Lehmann's bounds on three ¹A₁ levels of He₂H₂⁴⁺ (R × 2R rectangle, R = 1.5 bohr)

Two electrons move in the continuum around fixed nuclei: He(1), H(1), H(2) and He(2) go round a rectangle, whose side He(1)–H(1) is R and whose side H(1)–H(2) is 2R, where R = 1.5. In atomic units Ĥ = h₁ + h₂ + 1/r₁₂, with h = −∇²/2 − 2/r_He(1) − 1/r_H(1) − 1/r_H(2) − 2/r_He(2). Energies omit the nuclear repulsion, 2·2/1.5 + 1/3 + 4/3 + 2·2/3.354 ≈ 5.526. The point group is C2v, with He(1) at (0, −1.50, −0.50), H(1) at (0, −1.50, 1.00), H(2) at (0, 1.50, 1.00) and He(2) at (0, 1.50, −0.50). In the sector ¹A₁ (totally symmetric), the levels are E₀ ≤ E₁ ≤ …, with each multiplet counted once. Enclose the lowest few together.

Energy bounds are rounded outwards (lower ones and ρ down, upper ones up), and certified gaps are rounded up. Heights above E₀ and their percentages come from the printed bounds.

The states of h below −1.05 are counted by the eigenvalues above 1 of its Birman–Schwinger kernel. Expanding that in 1540 Sturmians, with a bound on the rest, shows that eigenvalue number 21 is at most 0.964, so there are only 20: 8×a₁ + 6×b₂ + 4×b₁ + 2×a₂. Gaussian orbitals |i⟩ approximate those, and a₂ + a₁ + b₂ + b₁ more allow for correlation. Bounds on their residuals prove h ≥ Σ eᵢ|i⟩⟨i| − 1.05(1 − P), where P projects on all 24. These are the main ones used below, with their radius about the centre of charge, their mean inverse distance from each kind of centre (which shows where they sit) and their e:

orbital | √⟨r²⟩ | ⟨1/r_He(1)⟩ | ⟨1/r_H(1)⟩ | e
1a₁ | 1.68 | 1.11 | 0.53 | −3.718
1b₂ | 1.75 | 1.17 | 0.53 | −3.631
2a₁ | 1.90 | 0.59 | 0.72 | −2.443
2b₂ | 2.14 | 0.56 | 0.82 | −2.218
3a₁ | 1.9 | 0.60 | 0.50 | −2.107
4a₁ | 2.9 | 0.46 | 0.36 | −1.673
3b₂ | 3.2 | 0.46 | 0.37 | −1.557

Without repulsion a configuration has its bare energy, the sum of its e. A state with an electron outside P is only known to lie above −3.718 − 1.05 = −4.768, a ceiling on every bound from these orbitals. Bazley's projection restores part of the repulsion: by Cauchy–Schwarz, 1/r₁₂ is at least the operator that is (Q r₁₂ Q)⁻¹ on a set Q of configurations and 0 elsewhere, so that replacement lowers every level.

Alone in Q, a configuration is lifted by 1/⟨r₁₂⟩, which is less than its true ⟨1/r₁₂⟩, while the others stay at their bare energies. The lowest few are:

sector | configuration | bare | ⟨r₁₂⟩ | bare + 1/⟨r₁₂⟩ | ⟨1/r₁₂⟩
¹A₁ | (1a₁)² | −3.718 − 3.718 = −7.436 | 2.048 | −6.95 | 0.770
¹A₁ | (1b₂)² | −3.631 − 3.631 = −7.262 | 2.102 | −6.79 | 0.803
¹A₁ | 1a₁ 2a₁ | −3.718 − 2.443 = −6.161 | 2.307 | −5.73 | 0.606
¹A₁ | 1b₂ 2b₂ | −3.631 − 2.218 = −5.849 | 2.504 | −5.45 | 0.585
¹A₁ | 1a₁ 3a₁ | −3.718 − 2.107 = −5.825 | 2.190 | −5.37 | 0.641
¹A₁ | 1a₁ 4a₁ | −3.718 − 1.673 = −5.391 | 2.969 | −5.05 | 0.455
¹A₁ | 1b₂ 3b₂ | −3.631 − 1.557 = −5.188 | 3.184 | −4.87 | 0.466

That projection supplies a ρ ≤ Eₙ. Take the lowest n Ritz functions ψ of K correlated Gaussians, with upper bounds λ and residuals r = (Ĥ − λ)ψ. If their matrix of (Ĥ − x)(Ĥ − ρ) has k negative eigenvalues, then at least k levels lie between x and ρ, so Eₙ₋ₖ > x. That is Lehmann's bound. Even with half its kinetic energy, h is certified to stay above −6.8. So with T the electrons' kinetic energy and any s > 0, Ĥ + c ≥ (T + s)/2 for c = 13.6 + s/2. Dividing the product by Ĥ + c gives a weighted bound, in which (ρ + c)μ takes the place of ‖r‖² when x is near λ, for a certified μ ≥ 2⟨r|(T + s)⁻¹|r⟩. For comparison, "one by one" estimates the gap from applying that to single functions from the top down, each taking as its ρ the better of the result for the level above and Bazley's bound on it.

¹A₁ has 9·10/2 (a₁⊗a₁) + 7·8/2 (b₂⊗b₂) + 5·6/2 (b₁⊗b₁) + 3·4/2 (a₂⊗a₂) = 94 configurations. With Q made from the lowest orbitals:

orbitals | size of Q | E₀ ≥ | E₁ ≥ | E₂ ≥ | E₃ ≥
1 | 1 | −7.262 | −6.948 | −6.161 | −5.849
2 | 2 | −7.031 | −6.443 | −6.161 | −5.849
3 | 4 | −7.030 | −6.434 | −5.849 | −5.825
4 | 6 | −7.030 | −6.425 | −5.825 | −5.729
6 | 10 | −7.024 | −6.414 | −5.729 | −5.391
9 | 18 | −7.021 | −6.398 | −5.728 | −5.342
13 | 35 | −7.021 | −6.392 | −5.726 | −5.328
20 | 70 | −7.020 | −6.387 | −5.721 | −5.318
22 | 82 | −7.019 | −6.376 | −5.720 | −5.315
24 | 94 | −7.018 | −6.368 | −5.719 | −5.310

Take n = 3, ρ = −5.31, s = 5 and c = 16.1. In brackets is each Ritz value's gap to its weighted lower bound, with both rounded outwards:

K | λ₀ | λ₁ | λ₂ | seconds
12 | −6.981 (0.810) | −6.217 (1.093) | −5.640 (1.388) | 0.3
24 | −7.004 (0.080) | −6.253 (0.278) | −5.683 (0.712) | 0.7
48 | −7.0093 (0.0202) | −6.263 (0.060) | −5.697 (0.161) | 2.1
96 | −7.0106 (0.0032) | −6.2658 (0.0093) | −5.700 (0.029) | 7.1
192 | −7.01081 (0.00040) | −6.2662 (0.0013) | −5.7008 (0.0036) | 29
384 | −7.010835 (0.000048) | −6.26624 (0.00018) | −5.70088 (0.00050) | 170

At K = 384, the certified gaps compare with the estimates from the matrix's diagonal alone:

level | ‖r‖²/(ρ − λ) | unweighted gap | μ(ρ + c)/(ρ − λ) | weighted gap | one by one
E₀ | 0.123/1.700835 ≈ 0.072 | 0.073 | 7.44×10⁻⁶·10.79/1.700835 ≈ 4.7×10⁻⁵ | 0.000048 | 9.8×10⁻⁵
E₁ | 0.123/0.95624 ≈ 0.13 | 0.13 | 1.47×10⁻⁵·10.79/0.95624 ≈ 0.00017 | 0.00018 | 0.00027
E₂ | 0.130/0.39088 ≈ 0.33 | 0.34 | 1.75×10⁻⁵·10.79/0.39088 ≈ 0.00048 | 0.00050 | 0.00048

level | leading configurations (uncertified) | best enclosure | height above E₀
E₀ | (1a₁)² 61%, (1b₂)² 38% | [−7.010883, −7.010835] | —
E₁ | (1b₂)² 55%, (1a₁)² 35% | [−6.26642, −6.26624] | [0.744415, 0.744643] (±0.015%)
E₂ | 1a₁ 2a₁ 69%, 1b₂ 2b₂ 26% | [−5.70138, −5.70088] | [1.309455, 1.310003] (±0.021%)